Testing the harmonic approximation for a rounded linear potential in three dimensions

(a) A particle in three dimensions has H = −∇² + V with V = (1/4)√(1 + r²) − 16/√(1 + r²) (ħ²/2m = 1). E₀ is its lowest energy. Let C be the estimate of E₀ from the harmonic approximation at the minimum of V. Prove or refute the claim E₀ ≥ C.
(b) As in (a), with V = 2√(1 + r²) − 16/√(1 + r²).
(c) As in (a), with V = 9√(1 + r²) − 16/√(1 + r²).

Bounds are rounded outwards (lower ones down, upper ones up), and in the proof C is rounded towards E₀. Gaps and percentages come from the rounded numbers as printed.

(a) The ground state has no node, so work among radial states. Here ∇²ψ = ψ″ + 2ψ′/r, with weight r². Put y = 1/√(1 + r²) ∈ (0, 1], so that y′ = −ry³, r² = 1/y² − 1 and V = 1/(4y) − 16y.

V is least at r = 0, where V ≈ −63/4 + (65/8)r², a 3-dimensional oscillator. So C = −63/4 + 3√(65/8) = 3√130/4 − 63/4 > −7.20.

Take ψ = φ = y⁴, so that ψ′/φ = −4ry². Averaging over the normalized φ², ⟨yⁿ⁺²⟩/⟨yⁿ⟩ = (n + 5)/(n + 8) and ⟨y⟩ = 256/(105π) (a ratio of beta functions), so ⟨1/y⟩ = 64/(15π), ⟨y⟩ = 256/(105π), ⟨y²⟩ = 5/8 and ⟨y⁴⟩ = 7/16. Then
  kinetic = ⟨16y² − 16y⁴⟩ = 10 − 7 = 3
  potential = ⟨1/(4y) − 16y⟩ = 16/(15π) − 4096/(105π) = −1328/(35π)
and E₀ ≤ 3 − 1328/(35π) < −9.07. That is less than C, so the claim is false.

A valid lower bound. For real W(r), integrating ‖ψ′ + Wψ‖² by parts gives H = A†A + U, with A = d/dr + W and U = V + div W − W², where div W = W′ + 2W/r. As A†A ≥ 0, E₀ ≥ inf U, and a number lies under U if the difference can be written with no negative term. With W = ary, U = 1/(4y) − a² + (2a − 16)y + a²y² + ay³, and inf U is largest near a = 2.29. For W = 11ry/5,
  div W = 22y/5 + 11y³/5 and W² = 121/25 − 121y²/25
  U = 1/(4y) − 121/25 − 58y/5 + 121y²/25 + 11y³/5
  y(U + 48/5) = 1/4 + 119y/25 − 58y²/5 + 121y³/25 + 11y⁴/5 = (y − 4/5)²(46/125 + 209y/25 + 11y²/5) + (181/12500 − y/625) ≥ 0
so E₀ ≥ −48/5 = −9.6.

So −9.60 ≤ E₀ ≤ −9.07, a gap of 8.3% of the zero-point energy (6.40). Numerically (uncertified) E₀ ≈ −9.352. On the same scale the lower bound misses it by 3.9%, and the upper by 4.4%. C ≈ −7.199 lies above the numerical E₀ by 34% of that scale.

(b) Put y = 1/√(1 + r²) ∈ (0, 1], so that y′ = −ry³, r² = 1/y² − 1 and V = 2/y − 16y.

V is least at r = 0, where V ≈ −14 + 9r², a 3-dimensional oscillator. So C = −14 + 3·3 = −5.

Take ψ = φ = y⁴, so that ψ′/φ = −4ry². Averaging over the normalized φ², ⟨yⁿ⁺²⟩/⟨yⁿ⟩ = (n + 5)/(n + 8) and ⟨y⟩ = 256/(105π) (a ratio of beta functions), so ⟨1/y⟩ = 64/(15π), ⟨y⟩ = 256/(105π), ⟨y²⟩ = 5/8 and ⟨y⁴⟩ = 7/16. Then
  kinetic = ⟨16y² − 16y⁴⟩ = 10 − 7 = 3
  potential = ⟨2/y − 16y⟩ = 128/(15π) − 4096/(105π) = −640/(21π)
and E₀ ≤ 3 − 640/(21π) < −6.70. That is less than C, so the claim is false.

A valid lower bound. With W = r(ay + by²), U = 2/y − a² + (−2ab + 2a − 16)y + (a² − b² + b)y² + (2ab + a)y³ + (b² + 2b)y⁴, and inf U is largest near a = 3.39 and b = −1.07. For W = r(17y/5 − 27y²/25),
  div W = 34y/5 − 27y²/25 + 17y³/5 − 54y⁴/25 and W² = 289/25 − 918y/125 − 6496y²/625 + 918y³/125 − 729y⁴/625
  U = 2/y − 289/25 − 232y/125 + 5821y²/625 − 493y³/125 − 621y⁴/625
  y(U + 176/25) = 2 − 113y/25 − 232y²/125 + 5821y³/625 − 493y⁴/125 − 621y⁵/625 = (1 − y)[y(y − 2/3)²(3914/625 + 621y/625) + (6623/1875)(y − 3/4)² + (131/10000 − 11y/2250)] ≥ 0
so E₀ ≥ −176/25 = −7.04.

So −7.04 ≤ E₀ ≤ −6.70, a gap of 4.9% of the zero-point energy (7.01). Numerically (uncertified) E₀ ≈ −6.987. On the same scale the lower bound misses it by 0.76%, and the upper by 4.1%. C = −5 lies above the numerical E₀ by 28% of that scale.

(c) Put y = 1/√(1 + r²) ∈ (0, 1], so that y′ = −ry³, r² = 1/y² − 1 and V = 9/y − 16y.

V is least at r = 0, where V ≈ −7 + (25/2)r², a 3-dimensional oscillator. So C = −7 + 3√(25/2) = 15√2/2 − 7 > 3.606.

Take ψ = φ = y^(9/2), so that ψ′/φ = −9ry²/2. Averaging over the normalized φ², ⟨yⁿ⁺²⟩/⟨yⁿ⟩ = (n + 6)/(n + 9) and ⟨y⟩ = 525π/2048 (a ratio of beta functions), so ⟨1/y⟩ = 105π/256, ⟨y⟩ = 525π/2048, ⟨y²⟩ = 2/3 and ⟨y⁴⟩ = 16/33. Then
  kinetic = ⟨81y²/4 − 81y⁴/4⟩ = 27/2 − 108/11 = 81/22
  potential = ⟨9/y − 16y⟩ = 945π/256 − 525π/128 = −105π/256
and E₀ ≤ 81/22 − 105π/256 < 2.394. That is less than C, so the claim is false.

A valid lower bound. With W = r(ay + by² + ky³), U = 9/y − a² + (−2ab + 2a − 16)y + (a² − 2ak − b² + b)y² + (2ab − 2bk + a)y³ + (2ak + b² − k² + 2b)y⁴ + (2bk + 3k)y⁵ + k²y⁶, and inf U is largest near a = 6.24, b = −5.06 and k = 1.83. For W = r(25y/4 − 61y²/12 + 11y³/6),
  div W = 25y/2 − 61y²/12 + 25y³/4 − 61y⁴/6 + 11y⁵/2 and W² = 625/16 − 1525y/24 + 349y²/36 + 3233y³/72 − 2179y⁴/48 + 671y⁵/36 − 121y⁶/36
  U = 9/y − 625/16 + 1441y/24 − 133y²/9 − 2783y³/72 + 1691y⁴/48 − 473y⁵/36 + 121y⁶/36
  y(U − 59/30) = 9 − 9847y/240 + 1441y²/24 − 133y³/9 − 2783y⁴/72 + 1691y⁵/48 − 473y⁶/36 + 121y⁷/36 = (y − 2/3)²[(y − 11/12)²[(121/36)y(y − 49/132)² + 93319/3888 + 4127y/288] + (18809/559872 − 16375y/746496)] + (1/32)(y − 4/5)² + (209/145800 − 131y/104976) ≥ 0
so E₀ ≥ 59/30 > 1.966.

So 1.966 ≤ E₀ ≤ 2.394, a gap of 4.8% of the zero-point energy (8.98). Numerically (uncertified) E₀ ≈ 1.9786. On the same scale the lower bound misses it by 0.14%, and the upper by 4.6%. C ≈ 3.6066 lies above the numerical E₀ by 18% of that scale.